Quantum Max Cut on a graph with 7 vertices and 12 edges

On 7 qubits, hᵢⱼ = (1 − SWAPᵢⱼ)/2 projects on a singlet. Bound the top eigenvalue λ of Σ hᵢⱼ over the 12 edges 1–2, 1–6, 2–3, 2–6, 3–4, 3–5, 3–6, 4–5, 4–7, 5–6, 5–7, 6–7.

Bounds are rounded outwards (lower ones down, upper ones up). Percentages come from the printed bounds, and the share of λ that the matching achieves is rounded down.

Any state's score bounds λ from below. A maximum cut, {1,3,5,7} | {2,4,6}, misses 2–6, 3–5, 5–7, and scores 9/2 as a product state. Singlets on the matching 1–6, 3–5, 4–7 leave 1/4 on the other edges, and score 3 + 9/4 = 5.25.

From above, a star of d edges has Σh ≤ (d+1)/2, so the positive parts of 2⟨h⟩ − 1 form a fractional matching. Its dual, yᵢ + yⱼ ≥ 1 with y = 1/2 on every vertex, gives λ ≤ (12 + 3.5)/2 = 7.75.

Squares of Hermitian operators are nonnegative, and expand by h² = h and {hᵢⱼ, hᵢₖ} = (hᵢⱼ + hᵢₖ − hⱼₖ)/2.
  (5 − 3(h₁₂ + h₂₃) − h₂₆)² = 25 − 15(h₁₂ + h₂₃) − 6h₂₆ − 4.5h₁₃ − 1.5(h₁₆ + h₃₆), weight 6
  (6 − 3(h₂₃ + h₃₅ + h₃₆) − 2h₃₄)² = 36 − 15(h₂₃ + h₃₅ + h₃₆) − 11h₃₄ − 3(h₂₄ + h₄₅ + h₄₆) − 4.5(h₂₅ + h₂₆ + h₅₆), weight 13
  (6 − 3(h₃₄ + h₄₅) − 4h₄₇)² = 36 − 16.5(h₃₄ + h₄₅) − 20h₄₇ − 4.5h₃₅ − 6(h₃₇ + h₅₇), weight 6
  (7 − 2(h₁₆ + h₃₆) − 4(h₅₆ + h₆₇))² = 49 − 14(h₁₆ + h₃₆) − 24(h₅₆ + h₆₇) − 2h₁₃ − 4(h₁₅ + h₁₇ + h₃₅ + h₃₇) − 8h₅₇, weight 6
  (3 − 2(h₄₇ + h₆₇) − h₅₇)² = 9 − 5(h₄₇ + h₆₇) − 3h₅₇ − (h₄₅ + h₅₆) − 2h₄₆, weight 15
  (3 − 2(h₁₂ + h₁₆ + h₂₆))² = 9 − 6(h₁₂ + h₁₆ + h₂₆), weight 32
  (3 − 2(h₃₄ + h₃₅ + h₄₅))² = 9 − 6(h₃₄ + h₃₅ + h₄₅), weight 7
  (3 − 2(h₄₅ + h₄₇ + h₅₇))² = 9 − 6(h₄₅ + h₄₇ + h₅₇), weight 15
  (3 − 2(h₅₆ + h₅₇ + h₆₇))² = 9 − 6(h₅₆ + h₅₇ + h₆₇), weight 11
The weighted sum is ≥ 0, with constant 6×25 + 13×36 + 6×36 + 6×49 + 15×9 + 32×9 + 7×9 + 15×9 + 11×9 = 1848. Dropping non-edges, each coefficient of −h should reach 285:
  1–2: 6×15 + 32×6 = 282, short by 3
  1–6: 6×1.5 + 6×14 + 32×6 = 285
  2–3: 6×15 + 13×15 = 285
  2–6: 6×6 + 13×4.5 + 32×6 = 286.5
  3–4: 13×11 + 6×16.5 + 7×6 = 284, short by 1
  3–5: 13×15 + 6×4.5 + 6×4 + 7×6 = 288
  3–6: 6×1.5 + 13×15 + 6×14 = 288
  4–5: 13×3 + 6×16.5 + 15×1 + 7×6 + 15×6 = 285
  4–7: 6×20 + 15×5 + 15×6 = 285
  5–6: 13×4.5 + 6×24 + 15×1 + 11×6 = 283.5, short by 1.5
  5–7: 6×6 + 6×8 + 15×3 + 15×6 + 11×6 = 285
  6–7: 6×24 + 15×5 + 11×6 = 285
Since h ≤ 1, λ ≤ (1848 + 5.5)/285 < 6.5036.

Diagonalization certifies 6.01980 ≤ λ ≤ 6.01981. Measured from the lower end, the stars are 29% off and these squares 8.0%. At level k of a hierarchy, a semidefinite program finds the best sum of squares of degree-k polynomials in Paulis or swaps:
  Pauli level 1 (21 moments): λ ≤ 7.9909, 33% off
  swap level 1 (126 moments): λ ≤ 6.1512, 2.2% off
  Pauli level 2 (126 moments): λ ≤ 6.1229, 1.7% off
  swap level 2 (231 moments, 2 s): λ ≤ 6.01981, <0.001% off

Uncertified ⟨h⟩ at swap level 1 (in brackets, the top eigenstate): 0.71 (0.66) on 1–2, 0.61 (0.58) on 1–6, 0.71 (0.74) on 2–3, 0.15 (0.17) on 2–6, 0.58 (0.53) on 3–4, 0.39 (0.22) on 3–5, 0.47 (0.48) on 3–6, 0.40 (0.54) on 4–5, 0.76 (0.78) on 4–7, 0.50 (0.62) on 5–6, 0.27 (0.07) on 5–7, 0.60 (0.61) on 6–7. The relaxation puts 7.646 on the 21 pairs within {1…7}, where a total spin ≥ 1/2 allows (7 − 1)(7 + 3)/8 = 7.5. That constraint alone gives 6.0984, closing 40% of the gap.

Total spin 7/2 scores 0. For each lower total spin S, the top eigenvalue, and its bound from swap level 1 with ⟨hS²⟩ = S(S+1)⟨h⟩ imposed:
  S = 5/2, irrep [6,1], dimension 7 − 1 = 6: 3.147; bound 3.148
  S = 3/2, irrep [5,2], dimension 21 − 7 = 14: 5.056; bound 5.076
  S = 1/2, irrep [4,3], dimension 35 − 21 = 14: 6.020; bound 6.087
Only S = 1/2 has a bound reaching λ.

By the printed squares alone, the matching achieves 5.25/6.5036 ≥ 80.7% of λ.